A one-dimensional atom ABC with contact forces

The real line holds one particle A of mass 2 and charge −1, one particle B of mass 1 and charge −1 and a fixed centre C of charge 6. H = Σpᵢ²/2mᵢ + Σgᵢⱼδ(xᵢ − xⱼ) over three pairs (ħ = 1), with the charges' products g(AB) = 1, g(AC) = −6 and g(BC) = −6. Is ABC stable, and where is the bottom E of its spectrum?

Decimal bounds, including those on the margin of stability, are rounded outwards (lower ones down, upper ones up). Percentages come from the printed bounds.

A pair of reduced mass μ has the cusp exp(−κ|x|), with κ = −μg: κ(AB) = −1 × 2/3 = −2/3, κ(AC) = 6 × 2 = 12 and κ(BC) = 6 × 1 = 6. So AC is bound at −½ × 12 × 6 = −36 and BC is bound at −½ × 6 × 6 = −18.

Share each particle's kinetic energy equally among its attractive pairs (one for A, one for B), which then have reduced masses μ(AC) = 2 and μ(BC) = 1. Dropping the AB repulsion leaves E ≥ −Σμg²/2 = −54.

Barta: E is at least the least Hψ/ψ of any positive ψ. The product ψ of the three cusps cancels every δ, and decays in each gap at the rate a = Σκ of the pairs spanning it. With vᵢ = −∂ᵢ ln ψ/mᵢ, the three orderings up to reflection have
ordering | a | v | Hψ/ψ = −Σ½mv² | probability
ABC | 34/3, 18 | −17/3, −20/3, 0 | −289/9 − 200/9 = −163/3 | 2/13
ACB | 34/3, 16/3 | −17/3, 0, 16/3 | −289/9 − 128/9 = −139/3 | 27/52
BAC | 16/3, 18 | −16/3, −19/3, 0 | −128/9 − 361/9 = −163/3 | 17/52
The least value, in ABC and BAC, proves E ≥ −163/3 ≥ −54.3334. The probabilities go as 1/Πa, and averaging gives E ≤ −1957/39 ≤ −50.1794.

The v need not be a gradient. Squaring ∂ᵢ + mᵢvᵢ proves E ≥ −max Σ½mv² whenever the separation speeds of two neighbours, before and after their exchange, add up to at least −2g: −2 for AB, 12 for AC and 12 for BC. The centre C keeps v = 0. The optimum rounds to this, with v reversed and negated in mirror images.
ordering | v | Σ½mv²
ABC | −5.43, −6.44, 0 | 50.2217
ACB | −5.9, 0, 5.56 | 50.2668
BAC | −5.11, −6.1, 0 | 50.26605
In ACB, for instance, AC has 5.9 + 6.1 = 12 with CAB and CB has 5.56 + 6.44 = 12 with ABC. Hence E ≥ −50.2668.

For an upper bound, let the rate in a gap depend freely on the two groups that it separates: a = 11.5 for A–BC, 5.4 for B–AC and 17.8 for C–AB.
ordering | probability | v | Σ½mv² | contacts Σga
ABC | 0.1556 | −5.75, −6.3, 0 | 52.91 | 11.5 − 106.8 = −95.3
ACB | 0.5130 | −5.75, 0, 5.4 | 47.64 | −69 − 32.4 = −101.4
BAC | 0.3314 | −5.4, −6.2, 0 | 53.02 | 5.4 − 106.8 = −101.4
The unrounded entries give E ≤ −50.2067, and sums of 3, 8 and 24 such functions give −50.2144, −50.2254 and −50.2286 (0.62 s).

Against E ≤ −50.2286, relative gaps are 7.5% for shared kinetic energy, 8.2% for Barta and 0.061% for the unrounded v, whose bound is −50.2594 (10 ms). Dropping the AB repulsion lowers that to −54.000. Uncertified, the optimum's multipliers (and the trial state) give probability 0.499 (0.507) to ACB, 0.341 (0.336) to BAC and 0.160 (0.157) to ABC, while ⟨δ⟩ is 3.48 (3.54) for AB, 11.79 (11.79) for AC and 5.55 (5.55) for BC.

Thresholds are −36 for B + AC, −18 for A + BC and 0 for C + AB. So ABC is stable, by at least 14.2286 and at most 14.2594, against B + AC.